Bounds from closed walks for the Hubbard model on a chain with hexagons and five sites per cell at n = 1

Spin-½ electrons move on an infinite one-dimensional lattice with sites A, B, C, D and E in each cell. Each cell's bonds, with the far end's cell offset in brackets, are of four types:
  α: A–B, D–A(1)
  β: B–C, D–E
  γ: C–E
  δ: B–B(1), D–D(1)
Coordination numbers are 2 for A, C and E, and 4 for B and D.

  H = −Σ_bonds t T_ij + Σ_sites U d_i,

with T_ij = Σ_σ (c†_iσ c_jσ + h.c.), n_i = n_i↑ + n_i↓ and d_i = n_i↑ n_i↓. Here t = 1 and U = 4. There is n = 1 electron per site, and e is the ground-state energy per site. What do closed walks prove about e and ⟨d⟩?

Bounds are rounded outwards (lower ones down, upper ones up). Gaps come from the printed bounds, as does the percentage after “at least”, which is rounded down.

The Langer–Mattis bound. The lattice is bipartite, so averaging over particle–hole conjugation makes every ⟨n_iσ⟩ = ½. Then b_iσ = (2n_i,−σ − 1)c_iσ has {b, b†} = 1 and ⟨{c, b†}⟩ = 0, so c and b obey Pauli's principle as two orbitals would. Since d = (c†b + b†c)/4 + n_σ/2, H is quadratic in them apart from U/4 per site, and a level ε of the hopping matrix gives the block [[ε, 0.5], [0.5, 0]] for each spin. Filling the negative levels gives
  e ≥ 1 − avg √(ε² + 1),
where avg is the mean over that matrix's spectrum. The Fermi sea in a staggered magnetic field ±Δ has ⟨d_i⟩ = ¼ − m_i², m_i being its staggered shift of ⟨n_i↑⟩. With |U|m² ≥ 2Δm − Δ²/|U|,
  e ≤ 1 + Δ²/4 − avg √(ε² + Δ²).

At wave number k the levels solve ε⁵ + (4 cos k)ε⁴ − (3 − 2 cos 2k)ε³ − (12 cos k)ε² + (3 − 2 cos 2k)ε + 6 cos k = 0. Let w count the walks of j steps to each site. Then Σw², averaged over the start, is M_2j = avg ε^2j.
  From A, by j:
    1: 1 on D(−1), B. Σw² = 2.
    2: 2 on A; 1 on D(−2), B(−1), E(−1), C, D, B(1). Σw² = 10.
    3: 5 on D(−1), B; 2 on A(−1), C(−1), E, A(1); 1 on D(−3), B(−2), E(−2), C(1), D(1), B(2). Σw² = 72.
    4: 10 on B(−1), A, D; 9 on D(−2), B(1); 7 on E(−1), C; 2 on A(−2), C(−2), E(1), A(2); 1 on D(−4), B(−3), E(−3), C(2), D(2), B(3). Σw² = 582.
    5: 36 on D(−1), B; 19 on A(−1), A(1); 17 on C(−1), E; 15 on B(−2), D(1); 13 on D(−3), B(2); 11 on E(−2), C(1); 2 on A(−3), C(−3), E(2), A(3); 1 on D(−5), B(−4), E(−4), C(3), D(3), B(4). Σw² = 4944.
  From B (and likewise D), by j:
    1: 1 on B(−1), A, C, B(1). Σw² = 4.
    2: 4 on B; 1 on B(−2), A(−1), C(−1), D(−1), E, A(1), C(1), B(2). Σw² = 24.
    3: 7 on B(−1), B(1); 5 on A, C; 3 on D; 2 on D(−2), E(−1); 1 on B(−3), A(−2), C(−2), E(1), A(2), C(2), B(3). Σw² = 172.
    4: 24 on B; 12 on D(−1); 10 on B(−2), A(1), B(2); 9 on A(−1), C(−1); 8 on E, C(1); 5 on D(1); 3 on D(−3), E(−2); 1 on B(−4), A(−3), C(−3), E(2), A(3), C(3), B(4). Σw² = 1360.
    5: 52 on B(−1), B(1); 36 on A; 35 on D; 32 on C; 27 on D(−2); 21 on E(−1); 15 on A(2); 13 on 5 sites; 11 on C(2); 7 on D(2); 4 on D(−4), E(−3); 1 on 7 sites. Σw² = 11402.
  From C (and likewise E), by j:
    1: 1 on B, E. Σw² = 2.
    2: 2 on C; 1 on B(−1), A, D, B(1). Σw² = 8.
    3: 5 on B; 3 on E; 2 on D(−1), A(1); 1 on B(−2), A(−1), C(−1), C(1), D(1), B(2). Σw² = 48.
    4: 9 on B(1); 8 on B(−1), C, D; 7 on A; 3 on D(−2), E(−1); 2 on E(1), A(2); 1 on B(−3), A(−2), C(−2), C(2), D(2), B(3). Σw² = 354.
    5: 32 on B; 21 on D(−1); 17 on A(1); 16 on E; 13 on D(1), B(2); 11 on B(−2), A(−1), C(−1), C(1); 4 on D(−3), E(−2); 2 on E(2), A(3); 1 on B(−4), A(−3), C(−3), C(3), D(3), B(4). Σw² = 2878.
Carried on to j = 6, this gives M_2 = (2 + 2 × 4 + 2 × 2)/5 = 2.8, M_4 = (10 + 2 × 24 + 2 × 8)/5 = 14.8, M_6 = (72 + 2 × 172 + 2 × 48)/5 = 102.4, M_8 = (582 + 2 × 1360 + 2 × 354)/5 = 802, M_10 = 6700.8 and M_12 = 58115.2.

In x = ε², the square root has negative even derivatives and positive odd ones. So Gauss's quadrature overestimates its mean, and Radau's, with an extra node at x = 0, underestimates it.
  One Gauss node, at M_2: e ≥ 1 − √(2.8 + 1) ≥ −0.9494.
  One Radau node, at M_4/M_2 = 37/7 with weight M_2²/M_4 = 98/185, and Δ = 1.5: 1 + 0.5625 − (87/185) × 1.5 − (98/185)√(37/7 + 2.25) gives e ≤ −0.5970.
More nodes are zeros of the orthogonal polynomials P_(j+1) = εP_j − a_j P_(j−1), with a_j = 2.8, 87/35, 705/203, 2765/1363, 97585/33417, ≈1.8692. Numbers marked ≈ are rounded from exact fractions, which the later steps use. An equation with ≈ has rounded coefficients, and the nodes solve the exact one. Each sum is of weight × square root, and its bound is certified from unrounded values.
  Gauss, to M_6: 29x² − 254x + 282 = 0 at 1.30454 and 7.45408; 0.75682 × 1.51807 + 0.24318 × 2.90759 ≈ 1.85597, so e ≥ −0.8560.
  Radau, to M_8, Δ = 1.44: 47x² − 507x + 961 = 0 at 2.45350 and 8.33374; 0.24662 × 1.44000 + 0.59155 × 2.12770 + 0.16183 × 3.22604 ≈ 2.13584, so e ≤ −0.6174.
  Gauss, to M_10: 711x³ − 9746x² + 32723x − 20190 = 0 at 0.79380, 4.02422 and 8.88943; 0.55119 × 1.33933 + 0.33446 × 2.24148 + 0.11435 × 3.14475 ≈ 1.84751, so e ≥ −0.8476.
  Radau, to M_12, Δ = 1.42: x³ − 15.577x² + 66.187x − 66.616 ≈ 0 at 1.46270, 4.99347 and 9.12047; 0.14149 × 1.42000 + 0.53184 × 1.86523 + 0.23196 × 2.64762 + 0.09471 × 3.33719 ≈ 2.12313, so e ≤ −0.6190.
Walks of 16 steps give −0.8464 ≤ e ≤ −0.6191, and of 24 steps give −0.8462 ≤ e ≤ −0.6191, and of 32 steps give −0.8461 ≤ e ≤ −0.6191, in <0.1 s. By Radau's rule the lower formula is at most −0.8460.

Anderson's bound instead spreads one cell of H − μN over equivalent terms of an operator h on the sites B0 C0 D0 E0 A1 B1, numbered from 1, and takes its lowest level over all particle numbers. Sites are named by position, so B1 is site B of cell 1. The best weights, at μ = 2, round to
  h = −0.49 T_35 − 1.51 T_56 − 1.82 T_12 − 0.18 T_34 − T_24 − 2 T_16 + 4 d_5 + 4.31 d_1 − 0.43 d_3 + 4.12 d_6 + 5.98 d_2 + 2.02 d_4 − 2 n_5 − 2.15 n_1 + 0.21 n_3 − 2.06 n_6 − 2.99 n_2 − 1.01 n_4.
With 0, 1, 2, … electrons the lowest levels are about 0.00, −5.31, −9.74, −12.50, −14.38, −15.20, −15.382, −15.21, −14.38, −12.51, −9.75, −5.31, 0.00. The proved minimum gives e ≥ [−15.3823 + 2 × 5]/5 ≥ −1.0765.
Below, U varies, and the best bounds' gap is relative to |upper bound|.
U | Langer–Mattis | cluster | upper bound | gap
1 | −1.2671 | −1.6305 | −1.2330 | 2.8%
2 | −1.0940 | −1.4197 | −0.9856 | 11%
4 | −0.8461 | −1.0765 | −0.6191 | 37%
8 | −0.5648 | −0.6653 | −0.3374 | 67%
16 | −0.3260 | −0.3607 | −0.1732 | 88%
The cluster is better in no row. At large U the two formulas tend to −5.6/|U| and −2.8/|U|.

At U = 4, a matrix-product state of bond dimension 100 improves the upper bound to −0.7285, so at least 48% of the gap between the two 32-step bounds lies on the upper side. Thus −0.8461 ≤ e ≤ −0.7285. The lower bound comes from walks of 32 steps, by a separate certificate that is not shown. Since e is concave in U with slope ⟨d⟩, the chord to U = 8 gives ⟨d⟩ ≥ (−0.5648 + 0.7285)/4 ≥ 0.040, and that to U = 1 gives ⟨d⟩ ≤ (−0.7285 + 1.2671)/3 ≤ 0.180. Uncertified, the lower formula's slope is 0.100, and the best trial state has 0.125.